The spin of seven strongly repelling electrons on a sawtooth ring of 4 triangles

The eight sites have one orbital each, and the 12 bonds are 1–2–3–4, 1–4, 1–5, 1–6, 2–5, 2–7, 3–7, 3–8, 4–6 and 4–8. The Hamiltonian is H = −t Σ hᵢⱼ + U Σ nᵢ↑nᵢ↓, where hᵢⱼ = Σσ (c†ᵢσ cⱼσ + h.c.) hops along a bond. Here t = 1, so energies are in units of t.

This finite Hubbard model holds seven electrons, and E(S) is its lowest energy with total spin S. Which spin does the ground state have at large U, and from which U on can that be proved?

Each U that suffices for the proof is rounded up, as are bounds marked ≤. Ratios come from the printed numbers.

The one-electron levels are −3.2361, −1.4142 (twice), 0, 1.2361, 1.4142 (twice) and 2. The fully polarized state fills the lowest seven, for an energy of −2.0000 at any U. There is one hole, and the product of the matrix elements −t is negative around the loop through sites 1, 2 and 5, so Nagaoka's sign condition fails. Let T be the hopping, P project on states with no doubly occupied site, and Q = 1 − P. At U = ∞ only PTP is left.

S | multiplets in P | in Q | lowest of T | lowest of PTP
1/2 | 112 | 2240 | −12.1290 | −3.0683
3/2 | 112 | 1232 | −9.4787 | −2.8549
5/2 | 48 | 168 | −6.6503 | −2.5490
7/2 | 8 | 0 | −2.0000 | −2.0000

The doublet wins at U = ∞, and since that state feels no repulsion, its energy E* ≈ −3.0683 is an upper bound at every U. For another spin, let γ be the height of PTP above E*, and κ the depth of T below E*, so that Q(H − E*)Q ≥ U − κ. With B = QTP, the Schur complement shows that this spin lies above E* once U > κ + ‖B(PTP − E*)⁻¹B†‖, and more crudely once U > κ + ‖B‖²/γ. For S = 3/2 the crude value is about 6.4104 + 22.01/0.2134. Keeping all of QHQ gives the exact U at which the spin passes E*. Each value is rounded up and verified (1.2 s in all), and covers every larger U. S = 7/2 has no states in Q, and stays above E*.

S | κ | γ | ‖B‖² | U that suffices: crude | with the resolvent | with all of QHQ
3/2 | 6.4104 | 0.2134 | 22.01 | 110 | 95.6 | 88.2
5/2 | 3.5820 | 0.5193 | 13.74 | 30.1 | 24.8 | 19.7

So the ground state is a doublet for every U ≥ 88.2. The crude test asks for 1.25 times that, and the resolvent for 1.08 times. The doublet's own energy is lower at finite U, and an upper bound found at one U holds for all smaller U. Using it in place of E* extends the proof a step at a time.

from U | E(1/2) ≤ | first other spin to reach it | proved down to U
88.2 | −3.3643 | 3/2 | 36.8
36.8 | −3.7712 | 3/2 | 20.2
20.2 | −4.3265 | 3/2 | 12.2
12.2 | −5.0848 | 3/2 | 7.47
7.47 | −6.1510 | 3/2 | 4.26
4.26 | −7.6829 | 3/2 | 1.75
1.75 | −9.8757 | none | 0

Together these prove S = 1/2 for all U ≥ 0. Uncertified values of E(S) − E*, for the spins that depend on U, are:

U | S = 1/2 | S = 3/2 | S = 5/2
2 | −6.537 | −4.412 | −2.375
5 | −4.162 | −2.769 | −1.260
10 | −2.409 | −1.534 | −0.474
20 | −1.270 | −0.710 | 0.009
50 | −0.520 | −0.162 | 0.309
100 | −0.261 | 0.025 | 0.413
200 | −0.131 | 0.119 | 0.466

Other electron numbers N < 8 go the same way.

N | E* | other S | κ | γ | ‖B‖² | U with the resolvent | with all of QHQ
2 | −5.5492 (S = 0) | 1 | −0.8989 | 0.8989 | 0.00 | 0 | 0
3 | −6.1805 (S = 1/2) | 3/2 | −0.1160 | 0.1160 | 0.00 | 0 | 0
4 | −6.5386 (S = 1) | 0 | 2.7620 | 0.1825 | 22.79 | 68.6 | 62.4
4 | the same | 2 | −0.4741 | 0.4741 | 0.00 | 0 | 0
5 | −5.9327 (S = 1/2) | 3/2 | 3.3679 | 0.0098 | 15.62 | 1501 | 1496
5 | the same | 5/2 | −1.1043 | 1.1043 | 0.00 | 0 | 0
6 | −5.0133 (S = 0) | 1 | 5.7015 | 0.1715 | 22.60 | 127 | 120
6 | the same | 2 | 3.0512 | 0.6258 | 14.89 | 25.3 | 20.3
6 | the same | 3 | −1.5991 | 1.5991 | 0.00 | 0 | 0